Quantum bond vibrations in the dication of cyclopentadienyl, C₅H₅²⁺

In a Su–Schrieffer–Heeger model without Coulomb terms, 3 π electrons in all, each of spin ½, move on 5 carbon atoms, bonded along 1–2–3–4–5–1. The one-electron matrix h has −t on each of the 5 bonds, and each t is the coordinate of its own untruncated oscillator, with the potential (t − 1)²/κ and the quantum ω. In units of an unstrained bond's hopping, κ = 0.8 and ω = 0.2. Enclose the ground energy E, counted from the free oscillators' zero-point energy.

Bounds are rounded outwards (lower ones down, upper ones up), and both terms of a bond's energy are rounded so as to lower it. The tables' gaps come from the printed numbers.

At t = 1, det(x + h) = (x − 2)(x² + x − 1)². The occupied Hückel levels are −2.000, −0.618, the last singly, which give −4.618. A Lewis structure that doubles 1–5, at t = 1.8, gives E ≤ −1·2.8 = −2.8.

At any geometry the electrons' energy is at least −tr|X| − 2μ, with X = h − μ, and tr|X| ≤ tr(A + XA⁻¹X)/2 for every matrix A > 0. That is quadratic in the t's, so H lies above a set of softened harmonic oscillators. For μ = 0 and a diagonal A, each atom adds −A/2. A bond gains −ct², with c the mean of 1/A on its two atoms, and its ground energy is −c/(1 − κc) + (ω/2)(√(1 − κc) − 1).
A = 2.2, as in McClelland's bound, gives E ≥ −5·1.1 − 5(0.7143 + 0.0203) = −9.173.

From above, relaxing the bonds to t = 1 + κp, with p the bond order, moves the levels to −2.74, −1.03, at an elastic cost of 0.947. From the unrounded levels, that determinant gives E ≤ −5.559, and mixing in states with one phonon and one electron–hole pair gives E ≤ −5.622 (30 ms). The tables give upper minus lower bound relative to the upper bound's gain over Hückel, here 1.004. The choice A = |X|, with μ at the Fermi level, makes the inequality exact at one geometry, but here μ lies on the half-filled level, so |X| is singular. The first row is worked above, and the last bound is a separate certificate with a full matrix A.
A | E ≥ | gap
a number | −9.173 | 354%
optimized (20 ms) | −6.190 | 57%

The optimized A leaves frequencies of 0.22, 0.22, 0.61, 0.61, 0.76 times ω. Against the determinant it loses 0.631, 59% of that in the potential's minimum and 41% in zero-point energy, while the phonon admixture gains 0.063. Uncertified:
bonds | relaxed t | mean t in the lower bound
1–2, 4–5 | 1.51 | 1.36
1–5 | 1.19 | 1.36
2–3, 3–4 | 1.32 | 1.36

one change | range of relaxed t | E ≥, optimized A | E ≤ | gap
ω = 0.03 | as above | −5.954 | −5.571 | 40%
ω = 0.3 | as above | −6.313 | −5.644 | 65%
ω = 0.5 | as above | −6.532 | −5.681 | 80%
ω = 1 | as above | −6.984 | −5.746 | 110%
κ = 0.1 | 1.03 to 1.06 | −4.919 | −4.748 | 132%
κ = 0.2 | 1.05 to 1.13 | −5.121 | −4.876 | 95%
κ = 0.3 | 1.08 to 1.19 | −5.308 | −5.002 | 80%
κ = 1.2 | 1.27 to 1.77 | −6.885 | −6.112 | 52%
κ = 1.5 | 1.32 to 1.96 | −7.408 | −6.478 | 50%